¹⁰⁹Xe in the d5/2–g7/2 shell model with a Gaussian force, spin 5/2

¹⁰⁹Xe is modelled as four protons and five neutrons outside an inert ¹⁰⁰Sn core, in the finite basis of the orbits 1d5/2 and 0g7/2 at ε = 0 and 0.2 MeV. They interact only through the force v exp(−r₁₂²/(0.8 b)²), for oscillator orbitals of length b, with v = −48, −32, 0 and 0 MeV in triplet-even, singlet-even, triplet-odd and singlet-odd states. Bound E, the lowest of the 12,765 levels with spin I = 5/2.

Bounds are rounded outwards (lower ones down, upper ones up). Gaps come from the printed numbers, and each set of other percentages is rounded to sum to 100%, counting any unlisted rest.

Diagonal elements of the interaction V, in MeV:
d5/2–d5/2, J = 0…5: −1.05, −0.91, −0.34, −0.69, −0.17, −1.30
d5/2–g7/2, J = 1…6: −1.90, −0.93, −0.66, −0.57, −0.36, −0.82 (T = 0) and 0, −0.06, −0.03, −0.13, −0.05, −0.46 (T = 1)
g7/2–g7/2, J = 0…7: −1.04, −1.07, −0.40, −0.60, −0.19, −0.61, −0.10, −1.46
Between J = 0 pairs in d5/2, g7/2, V ≈ [−1.05, −0.42; −0.42, −1.04].

Average over all determinants of protons (d5/2)⁴, neutrons (d5/2)⁵. Pair counts times means of the unrounded V, isospin 0 then 1, are (35/3)·(−1.040) + (73/3)·(−0.288) for d5/2–d5/2. With Σε = 0, this centroid, taken without regard to spin, is −19.14.

H is the sum over 36 pairs of V + (ε₁ + ε₂)/8, whose lowest eigenvalues, with their (J, T), are at least −2.153 (1, 0), −1.446 (0, 1), −1.408 (7, 0) and −1.309 (5, 0). So E ≥ 36·(−2.153) ≥ −77.51. By Sasaki's bound one pair state holds at most (9 − 1)/2 = 4 pairs, so filling the multiplets gives E ≥ 12·(−2.153) + 12·(−1.446) + 12·(−1.408) ≥ −60.09.

Minimizing ⟨H⟩ over two-body density matrices that obey necessary conditions gives a lower bound. Coupled to good angular momentum, the matrix has 43 entries, with ⟨I²⟩ = 35/4 (which fixes the spin only on average) and ⟨T²⟩ ≥ 3/4. D, Q and G require ⟨O†O⟩ ≥ 0 for O = aa, a†a† and a†a, and T1 and T2 require ⟨O†O + OO†⟩ ≥ 0 for a†a†a† and a†a†a, in blocks labelled by the rank and isospin of O. Where a row's optimum clearly violates a block not yet imposed, one is named.
conditions | blocks, largest size | E ≥ | gap | violated eigenvalue | time
D | 14, 3 | −47.99 | 1343% | G(1, 0): −2.1 | 20 ms
DQ | 28, 3 | −47.99 | 1343% | G(1, 0): −2.1 | 30 ms
DG | 30, 4 | −25.23 | 205% | T2(5/2, 1/2): −0.22 | 50 ms
DQG | 44, 4 | −25.23 | 205% | T2(5/2, 1/2): −0.22 | 60 ms
+T1 | 63, 17 | −25.23 | 205% | T2(5/2, 1/2): −0.22 | 0.1 s
+T2 | 84, 49 | −22.78 | 82% | – | 0.4 s
From above, diagonalization (133,896 states, 17 s) gives −21.14. So −22.78 ≤ E ≤ −21.14 MeV, with the lower bound from the +T2 row, whose own certificate isn't printed. Gaps to that upper bound are shares of 2.00 MeV, the trial state's gain below the centroid.

In the trial state, the DQG certificate's squares make up its gap of 4.09 MeV (G 65%, D 35%). Of its 16 G blocks, these matter most. Listed, from unrounded values, are the lowest eigenvalue at the DQ optimum, the MeV lost if the block is dropped, its squares' value in the trial state, and the main transitions in its leading square.
block | eigenvalue | loss | value | transitions
(1, 1) | −1.12 | 2.7 | 0.88 | 47% g7/2→g7/2, 22% g7/2→d5/2, 18% d5/2→g7/2
(1, 0) | −2.08 | 2.2 | 0.21 | 75% g7/2→d5/2, 17% d5/2→d5/2, 5% g7/2→g7/2
(3, 0) | −2.07 | 2.1 | 0.50 | 57% g7/2→g7/2, 25% d5/2→d5/2, 11% g7/2→d5/2
(5, 0) | −2.07 | 1.9 | 0.63 | 29% g7/2→d5/2, 27% g7/2→g7/2, 25% d5/2→d5/2
(2, 1) | −0.17 | 0.19 | 0.30 | 80% g7/2→g7/2, 20% d5/2→d5/2
(0, 1) | −0.92 | 0.16 | 0.09 | 63% d5/2→d5/2, 37% g7/2→g7/2
(2, 0) | −1.17 | 0.013 | 0.03 | 34% g7/2→d5/2, 31% d5/2→g7/2, 28% g7/2→g7/2

The orbits' occupations (uncertified), and the number of pairs in the fullest J = 0 isotriplet:
optimum | d5/2 | g7/2 | pairs
DQ | 3.99 | 5.01 | 20.82
DQG | 3.94 | 5.06 | 2.09
+T1 | 3.94 | 5.06 | 2.09
+T2 | 4.95 | 4.05 | 2.02
diagonalization | 5.25 | 3.75 | 1.76

With ⟨H⟩ ≤ −21.14 added, the last rung proves that the lowest state has, on average, 1.47 to 8.94 nucleons in d5/2 and 0.06 to 7.53 in g7/2. So d5/2 holds at least 0.06 fewer than the 9 of simple filling.